Relaxation rate of a kinetically constrained three-state chain

In equilibrium the sites of an infinite chain independently hold 0, 1 or 2, with probabilities 1/2, 1/4 and 1/4. Site i is redrawn at rate 1 in the surroundings 0·1, 0·2, 1·0, 1·1, 1·2, 2·1, 2·2 (the dot is site i), and is frozen otherwise. Bound the generator's gap Δ.

All bounds are rounded outwards (lower ones down, upper ones up). The percentage width comes from the printed bounds.

Minus the generator is H = Σhᵢ, where hᵢ = g(1 − average over site i), and the rate g depends on the context, which is written with a dot for that site. A site with 1 on its right is always mobile, so that string can spread to free any site, and only constants are invariant.

On 2 free sites (in parentheses) between fixed ones, the slowest blocks of H are
0(01,02,10,11,12,21,22)0 (and 1 more with this spectrum): [[2,0,0,−1,0,−1,0], [0,2,0,0,−1,0,−1], [0,0,2,−1,−1,0,0], [−2,0,−2,6,−1,−1,0], [0,−2,−2,−1,6,0,−1], [−2,0,0,−1,0,3,0], [0,−2,0,0,−1,0,3]]/4, characteristic polynomial x(x − 1)²(8x² − 16x + 5)(4x² − 8x + 1), eigenvalues 0, (2 − √3)/2, (4 − √6)/4, 1 (×2), (4 + √6)/4, …
1(00,01,02,10,11,12,20,21,22)0: [[2,0,0,−1,0,0,−1,0,0], [0,2,0,0,−1,0,0,−1,0], [0,0,2,0,0,−1,0,0,−1], [−2,0,0,5,−1,−1,−1,0,0], [0,−2,0,−2,6,−1,0,−1,0], [0,0,−2,−2,−1,6,0,0,−1], [−2,0,0,−1,0,0,3,0,0], [0,−2,0,0,−1,0,0,3,0], [0,0,−2,0,0,−1,0,0,3]]/4, characteristic polynomial x(x − 1)⁴(4x² − 8x + 1)², eigenvalues 0, (2 − √3)/2 (×2), 1 (×4), (2 + √3)/2 (×2)

Upper bounds. A test function Σₓe^(ikx)uₓ gives Δ ≤ f/S, its Dirichlet form over its variance, per site. Below, [w] is 1 where the string w occurs and 0 elsewhere. For u = [000] at k = 0, f sums probability × rate × |change|² over one direction of each move that contributes: 00(1→0)1 1/64 × 1/2 × 1; 00(1→0)2 1/64 × 1/2 × 1; 00(2→0)1 1/64 × 1/2 × 1; 00(2→0)2 1/64 × 1/2 × 1; 1(1→0)00 1/64 × 1/2 × 1; 1(2→0)00 1/64 × 1/2 × 1. S is the Fourier sum of the covariances at all distances. The best few distinct bounds from each length of string, with k the best multiple of π/2 or π/3 for each u:
u | mean | covariance at distance 0, 1, … | k | S | f | Δ ≤
[0] | 1/2 | 1/4 | 0 | 1/4 | 5/32 | 5/8
[00] | 1/4 | 3/16, 1/16 | 0 | 5/16 | 3/32 | 3/10
[20] | 1/8 | 7/64, −1/64 | π | 9/64 | 7/128 | 7/18
[000] | 1/8 | 7/64, 3/64, 1/64 | 0 | 15/64 | 3/64 | 1/5
[200] | 1/16 | 15/256, −1/256, −1/256 | π/2 | 17/256 | 7/256 | 7/17
Optimizing u on 1, 2, 3, 4, 5 sites (2, 6, 18, 54, 162 parameters, 0.2 s) gives Δ ≤ 5/8, 0.245, 0.151, 0.115, 0.0936 at k = 0.

Lower bounds. Let εₘ be the least nonzero level of m consecutive terms with the worst fixed boundary. Terms more than 1 apart commute, so their products are ≥ 0, and ‖h‖ ≤ 1. Squaring the block and adding its translates, as Knabe did, then gives Δ ≥ (mεₘ − 1)/(m − 1), which no length below makes positive. More flexibly, a semidefinite program makes Σᵢⱼhᵢhⱼ/(m − |i − j|) − γΣhᵢ/m + Y⊗1 − 1⊗Y ≥ 0 on the block, where Y acts on the excited states of m − 1 terms, within each class of strings that they connect. Over all translates Y cancels and only distant products are missing, so H² ≥ γH and Δ ≥ γ.
m | largest matrix | εₘ ≥ | that boundary | unknowns in Y | γ | seconds
2 | 9 | 0.1339 | 0…0 | 21 | fails (≈ −0.37) | 0.03
3 | 27 | 0.0500 | 1…0 | 294 | fails (≈ −0.015) | 0.1
4 | 81 | 0.0313 | 1…0 | 3057 | 0.00727 | 9
5 | 243 | 0.0229 | 1…0 | – | not run | 0.2

What mattered at m = 4. Each version of that inequality is limited by a worst block state (uncertified), whose products at distance 0, 1, … add up to about the best γ, in units of its energy. With Y = 0 it has 14, 40, 35, 11% of its energy on successive terms, whereas Y forces equal shares.
version | % of its energy in the leading contexts | products by distance | γ
Y = 0 | 1·0: 76, 1·1: 11, 0·1: 5, 1·2: 3, the rest: 5 | 1.000, −1.377, 0.144, 0.003 | none
no products beyond distance 1 | 1·0: 69, 0·1: 12, 1·1: 9, 2·1: 6, the rest: 4 | 1.000, −1.178 | none
full | 1·0: 76, 0·1: 10, 1·1: 7, 2·1: 5, the rest: 2 | 1.0000, −1.1178, 0.1220, 0.0031 | 0.00727

So 0.00727 ≤ Δ ≤ 0.0936, a width of 92% of the upper bound.